Ground-state bootstrap of an anharmonic well in a magnetic field

A spinless particle of unit mass and charge moves in ℝ², with ħ = 1, in a uniform field B = 0.5 across the plane. H = ½(p − A)² + V, with A = ½B(−y, x) and
  V = 0.5(x² − 1)² + 0.5(y − x²/4)².
Bound the ground energy E₀ on both sides.

Bounds, including those on trial energies, are rounded outwards (lower ones down, upper ones up). Widths, growth factors and percentages come from the printed numbers, and keep two significant digits.

Expanded,
  H = 0.5p_x² + 0.5p_y² − 0.25xp_y + 0.25yp_x + 0.53125x⁴ − 0.25x²y − 0.96875x² + 0.53125y² + 0.5.
Means are averaged over the symmetry x → −x with complex conjugation. The equations of motion are
  i[H, x] = p_x + 0.25y
  i[H, y] = p_y − 0.25x
  i[H, p_x] = 0.25p_y − 2.125x³ + 0.5xy + 1.9375x
  i[H, p_y] = −0.25p_x + 0.25x² − 1.0625y
and stationarity gives
  O = x: ⟨p_x⟩ + 0.25⟨y⟩ = 0
  O = p_y: (−4⟨p_x⟩ + 4⟨x²⟩ − 17⟨y⟩)/16 = 0
  O = xy: ⟨xp_y⟩ + ⟨yp_x⟩ − 0.25⟨x²⟩ + 0.25⟨y²⟩ = 0
  O = xp_x: (16⟨p_x²⟩ + 4⟨xp_y⟩ + 4⟨yp_x⟩ − 34⟨x⁴⟩ + 8⟨x²y⟩ + 31⟨x²⟩)/16 = 0
  O = yp_y: (16⟨p_y²⟩ − 4⟨xp_y⟩ − 4⟨yp_x⟩ + 4⟨x²y⟩ − 17⟨y²⟩)/16 = 0
No operator lowers the ground energy, so ⟨O†[H, O]⟩ ≥ 0:
  O = x − iy: −⟨xp_y⟩ + ⟨yp_x⟩ + 0.25⟨x²⟩ + 0.25⟨y²⟩ + 1 ≥ 0
  O = p_x + ip_y: (−4⟨p_x²⟩ − 4⟨p_y²⟩ + 34⟨x³p_y⟩ + 4⟨x²p_x⟩ − 8⟨xyp_y⟩ − 31⟨xp_y⟩ − 17⟨yp_x⟩ + 51⟨x²⟩ − 4⟨y⟩ − 7)/16 ≥ 0
  O = p_x − ip_y: (4⟨p_x²⟩ + 4⟨p_y²⟩ − 34⟨x³p_y⟩ − 4⟨x²p_x⟩ + 8⟨xyp_y⟩ + 31⟨xp_y⟩ + 17⟨yp_x⟩ + 51⟨x²⟩ − 4⟨y⟩ − 7)/16 ≥ 0
  O = p_x − ix: (−32⟨p_x²⟩ + 8⟨xp_y⟩ − 8⟨yp_x⟩ − 68⟨x⁴⟩ + 16⟨x²y⟩ + 164⟨x²⟩ − 8⟨y⟩ − 15)/32 ≥ 0
  O = p_y − iy: (−32⟨p_y²⟩ + 8⟨xp_y⟩ − 8⟨yp_x⟩ + 8⟨x²y⟩ − 34⟨y²⟩ + 33)/32 ≥ 0
Products of x and p are Weyl-ordered.

The lowest Landau level and V ≥ 0 give E₀ ≥ 0.25. With mixed moments, H equals 0.6 + v†Gv, where the positive pivots of G's Gaussian elimination show that it is a sum of squares:
  v = (ip_y, p_x, y, x², ix, 1), G = [0.5, 0.16, 0.51, −0.12, −0.125, 0; 0.16, 0.5, 0.125, 0, −0.24, 0; 0.51, 0.125, 0.53125, −0.125, −0.11, 0; −0.12, 0, −0.125, 0.53125, 0.012, −0.55; −0.125, −0.24, −0.11, 0.012, 0.13125, 0; 0, 0, 0, −0.55, 0, 0.65], pivots ≈ 0.50, 0.45, 0.0078, 0.50, 0.011, 0.044
So E₀ ≥ 0.6.

By themselves, squares O†O with O above weight 2 add nothing, since their leading terms can't cancel. They count in the rows that impose both ⟨O†O⟩ ≥ 0 and ⟨O†[H, O]⟩ ≥ 0. The weights are 1 for x and 2 for y and each momentum. The table has the least and greatest ⟨H⟩ that the constraints allow, for all O up to a weight, from exactly checked semidefinite duals. The width between them is relative to E₀ − min V ≈ 1.11.

constraints | free moments | lower | upper | width | seconds
squares only | 11 | 0.660 | none | — | 0.008
both, weight 2 | 5 | 0.660 | 1.302 | 0.58 | 0.02
both, weight 3 | 11 | 1.097 | 1.235 | 0.12 | 0.03
both, weight 4 | 19 | 1.112372 | 1.112457 | 7.7×10⁻⁵ | 0.1
both, weight 5 | 34 | 1.11240261 | 1.11240374 | 1.0×10⁻⁶ | 0.3

A trial state with 46 oscillator states a mode gives E₀ ≤ 1.11240315. With constraints left out at weight 4, each bound's distance from the opposite end of the best interval, [1.11240261, 1.11240315], grows by the factor in brackets:

restriction | lower | upper
momenta appear in no product | 1.090 (×720) | 1.301 (×3500)
no product of two momenta | 1.1112 (×39) | 1.1208 (×150)
no O above weight 2 mixes variables | 1.100 (×400) | 1.160 (×880)
⟨O†[H, O]⟩ ≥ 0 only to weight 3, stationarity kept | 1.1055 (×220) | 1.235 (×2300)
⟨O†O⟩ only to weight 3 | 1.1106 (×58) | 1.128 (×290)

With ⟨H⟩ at most the trial state's energy, the constraints bound other means, beside uncertified values.

mean of | certified at weight 4 | an optimum with squares only
L = xp_y − yp_x | [0.01406, 0.01414] | 0.080
x² + y² | [1.09582, 1.09613] | 1.64
y | [0.14662, 0.14670] | 0.27
x² − y² | [0.07714, 0.07743] | 0.55
(x² + y²)² | [2.21106, 2.21181] | not fixed

The trial states (x + iy)ᵐ exp(−(x² + y²)/4v) have energies
  m = 0: 0.25/v + 0.5 − 0.4375v + 1.59375v² ≤ 1.179 at v = 0.48
  m = 1: 0.5/v + 0.25 − 0.875v + 4.78125v² ≤ 1.915 at v = 0.41
At B = 0, weight 4 and a trial state put the ground energy in [1.079450, 1.079484], so the diamagnetic shift is in [0.0329186, 0.0329532]. Keeping the zero-field state adds B²⟨x² + y²⟩/8 ≈ 0.03509, which is 6.5% above the shift's upper bound. In other fields, at weight 4:

B | E₀ | ⟨xp_y − yp_x⟩
0.25 | [1.087766, 1.087829] | [0.0069, 0.0070]
0.75 | [1.15231, 1.15246] | [0.0217, 0.0220]
1 | [1.20618, 1.20648] | [0.0303, 0.0311]